Densest packings on the square lattice that avoid given separations

The infinite square lattice consists of the integer points (x, y), with metric R² = x² + y². Each site has an occupation n = 0 or 1. Pairs fall into symmetry classes, and no two particles may form a pair of an excluded class.

class | R² | example | pairs per site
1 | 1 | (0,0) to (1,0) | 2
2 | 2 | (0,0) to (1,1) | 2
3 | 4 | (0,0) to (2,0) | 2
4 | 5 | (0,0) to (2,1) | 4
5 | 8 | (0,0) to (2,2) | 2
6 | 9 | (0,0) to (3,0) | 2
7 | 10 | (0,0) to (3,1) | 4
8 | 13 | (0,0) to (3,2) | 4

Bound the greatest density θ of this hard-core gas, over all configurations, when the excluded classes are {1, 2, 3, 4, 5}, {1, 2, 3, 4, 5, 6}, {1, 2, 3, 4, 5, 6, 7} or {1, 2, 3, 4, 5, 6, 7, 8}.

An inequality that holds in every state of a small cluster can be averaged over all the cluster's symmetry images. That makes it a linear constraint on θ = ⟨n⟩ in any configuration, periodic or not. Below, a, b, c, … are the values on a cluster's sites, in order, and brackets give the classes of their pairs.

Excluding {1, 2, 3, 4, 5}.
On the pair a (0,0), b (1,0) [excluded], ⟨(1−a)(1−b)⟩ = 1 − 2θ ≥ 0. Hence θ ≤ 1/2.
On the right triangle a (0,0), b (1,0), c (0,1) [all pairs excluded], only one particle fits, so 1 − 3θ ≥ 0. Hence θ ≤ 1/3.
On a (0,0), b (1,0), c (2,0), d (0,1), e (1,1), f (2,1), g (0,2), k (1,2), l (2,2) [all pairs excluded], only one particle fits, so 1 − 9θ ≥ 0. Hence θ ≤ 1/9.
With particles only at (0,0), with periods (3,0), (0,3) (9-site 3×3 cell), θ = 1/9 is attained.

Excluding {1, 2, 3, 4, 5, 6}.
On a (0,−1), b (1,−1), c (−1,0), d (0,0), e (1,0), f (2,0), g (−1,1), k (0,1), l (1,1), m (2,1), o (0,2), p (1,2), r (2,2), add these lines, whose means follow the arrows:
  −(a + c + d + e + f + k + l + m + o + p) → −10θ
  ap + cm − (br + gr) → 0, in a further class 7, with R² = 10
Over 22 allowed states the least sum is −1, so 1 − 10θ ≥ 0. Hence θ ≤ 1/10.
With particles only where 3x − y ≡ 0 mod 10 (10-site √10×√10 cell), θ = 1/10 is attained.

Excluding {1, 2, 3, 4, 5, 6, 7}.
On a (0,−1), b (1,−1), c (−1,0), d (0,0), e (1,0), f (2,0), g (−1,1), k (0,1), l (1,1), m (2,1), o (0,2), p (1,2) [all pairs excluded], only one particle fits, so 1 − 12θ ≥ 0. Hence θ ≤ 1/12.
With particles only where 3x + 2y ≡ 0 mod 12 (12-site cell), θ = 1/12 is attained.

Excluding {1, 2, 3, 4, 5, 6, 7, 8}.
On a (0,−1), b (1,−1), c (2,−1), d (−1,0), e (0,0), f (1,0), g (2,0), k (3,0), l (−1,1), m (0,1), o (1,1), p (2,1), r (3,1), s (−1,2), t (0,2), u (1,2), v (2,2), w (3,2), add:
  −(l + r) − 2(a + b + c + d + e + f + g + k + m + o + p + t + u + v) → −30θ
  2dk − 2sw → 0, in a further class 9, with R² = 16
  dr + kl − (lw + rs) → 0, in a further class 10, with R² = 17
Over 30 allowed states the least sum is −2, so 1 − 15θ ≥ 0. Hence θ ≤ 1/15.
With particles only where 4x − y ≡ 0 mod 15 (15-site cell), θ = 1/15 is attained.

excluded classes | sites in the largest cluster that the bound uses | upper bound | packing's density | gap relative to that density
{1, 2, 3, 4, 5} | 9 | 1/9 | 1/9 | 0
{1, 2, 3, 4, 5, 6} | 13 | 1/10 | 1/10 | 0
{1, 2, 3, 4, 5, 6, 7} | 12 | 1/12 | 1/12 | 0
{1, 2, 3, 4, 5, 6, 7, 8} | 18 | 1/15 | 1/15 | 0